The order of the levels of a sum of two powers

In the continuum in three dimensions, H = −∇² + V(r) (ħ = 1, mass ½), with V(r) = r^(1/3) − 0.2/r. A level's label starts with its number of radial nodes plus one. In what order do the lowest levels come, and how short a proof does each step have?

Bounds are rounded outwards (lower ones down, upper ones up), and each staircase's heights away from the curve that it bounds, sometimes with an extra margin. Gaps between levels come from the printed numbers.

At a fixed energy ε, w = √r times the radial function obeys w″ = Qw in the variable ln r, with Q = (ℓ + ½)² + r²(V − ε). By Sturm's theorem its zeros count the sector's levels below ε, and raising Q can only remove zeros. So a staircase above Q can prove that one level is below ε, and a staircase below Q that the next is above. The table lists consecutive levels from a validated integration, with the running number of states, not counting spin. It then gives the uncertified kinetic energy, the gap to the next level, between the middles of their intervals and relative to the lower one's kinetic energy, a separating ε, and the fewest steps found for the two staircases, with at most 60 each and round radii.

level | E between | states | ⟨T⟩ | gap | ε | steps
1s | 1.5182 and 1.5183 | 1 | 0.275 | 122% | 1.75 | 5 + 3
1p | 1.8526 and 1.8527 | 4 | 0.295 | 45% | 1.92 | 9 + 14
2s | 1.9867 and 1.9868 | 5 | 0.316 | 29% | 2.05 | 18 + 11
1d | 2.0772 and 2.0773 | 10 | 0.318 | 32% | 2.13 | 9 + 14
2p | 2.1794 and 2.1795 | 13 | 0.333 | 22% | 2.22 | 21 + 7
1f | 2.2526 and 2.2527 | 20 | 0.338 | 8.0% | – | none found
3s | 2.2796 and 2.2797 | 21 | 0.349 | 16% | 2.31 | 46 + 23
2d | 2.3363 and 2.3364 | 26 | 0.350 | 18% | 2.38 | 16 + 11
1g | 2.3990 and 2.3991 | 35 | 0.356 | – | – | –

Two of these pairs of staircases are written out below. On a step of height ±k², let a be k times its length in ln r. Then y = w′/w becomes k(y + k tanh a)/(k + y tanh a) for +k², and k(y − k tan a)/(k + y tan a) for −k². A finite first step starts w at y = k, and the last step adds a zero if it's entered with y < −k. A wall is an infinitely high step, which starts w at zero or ends the count. Each row gives the radius where a step ends, its height (proved in interval arithmetic), a, the new y and the zeros so far. The proof itself uses unrounded a and y.

For 1p < 1.92, Q = 2.25 − 0.2r − 1.92r² + r^(7/3), and a staircase above Q must give at least one zero:
r | height | a | y | zeros
1.4 | 2.26 | – | 1.503 | 0
2.15 | 0.4 | 0.2713 | 1.025 | 0
2.8 | −1.08 | 0.2745 | 0.5734 | 0
3.5 | −2.31 | 0.3391 | 0.03281 | 0
5.6 | −3.37 | 0.8628 | −2.069 | 0
6.6 | −0.99 | 0.1635 | −3.398 | 0
7.8 | 4.54 | 0.3559 | −5.865 | 0
10 | 23.7 | 1.210 | 227.4 | 1
∞ | wall | – | – | 1

For 2s > 1.92, Q = 0.25 − 0.2r − 1.92r² + r^(7/3), and a staircase below Q must give at most one zero:
r | height | a | y | zeros
0.205 | 0.15 | – | 0.3873 | 0
0.4 | −0.02 | 0.09453 | 0.2968 | 0
0.6 | −0.26 | 0.2067 | 0.1692 | 0
0.79 | −0.53 | 0.2003 | 0.02046 | 0
0.97 | −0.82 | 0.1859 | −0.1492 | 0
1.2 | −1.23 | 0.2360 | −0.4298 | 0
1.45 | −1.7 | 0.2467 | −0.8268 | 0
1.8 | −2.39 | 0.3343 | −1.675 | 0
2.3 | −3.39 | 0.4513 | −4.592 | 0
6.3 | −6.11 | 2.491 | −1.122 | 1
7.3 | −3.92 | 0.2917 | −2.068 | 1
8.5 | −0.16 | 0.06088 | −3.056 | 1
10.5 | 7.27 | 0.5698 | −4.006 | 1
∞ | 27.89 | – | k ≈ 5.281 | 1

For 1d < 2.13, Q = 6.25 − 0.2r − 2.13r² + r^(7/3), and a staircase above Q must give at least one zero:
r | height | a | y | zeros
2.35 | 6.26 | – | 2.502 | 0
3.3 | 1.36 | 0.3959 | 1.627 | 0
4.1 | −1.39 | 0.2559 | 0.9687 | 0
4.9 | −3.47 | 0.3320 | 0.2768 | 0
7.4 | −5.09 | 0.9301 | −2.360 | 0
8.5 | −1.89 | 0.1905 | −3.925 | 0
10 | 6.7 | 0.4207 | −7.293 | 0
13 | 41.06 | 1.681 | 21.24 | 1
∞ | wall | – | – | 1

For 2p > 2.13, Q = 2.25 − 0.2r − 2.13r² + r^(7/3), and a staircase below Q must give at most one zero:
r | height | a | y | zeros
0.95 | 1 | – | 1.000 | 0
1.35 | 0.1 | 0.1111 | 0.7667 | 0
1.7 | −0.8 | 0.2062 | 0.4915 | 0
2.05 | −1.8 | 0.2512 | 0.1346 | 0
2.4 | −2.8 | 0.2638 | −0.3106 | 0
2.8 | −4 | 0.3083 | −0.9968 | 0
3.3 | −5.4 | 0.3818 | −2.331 | 0
3.9 | −7 | 0.4420 | −6.146 | 0
7.9 | −10.3 | 2.265 | −0.6954 | 1
8.9 | −8 | 0.3371 | −1.846 | 1
9.8 | −4.1 | 0.1951 | −2.739 | 1
11 | 1.2 | 0.1265 | −3.796 | 1
13 | 11.4 | 0.5640 | −4.867 | 1
∞ | 37 | – | k ≈ 6.083 | 1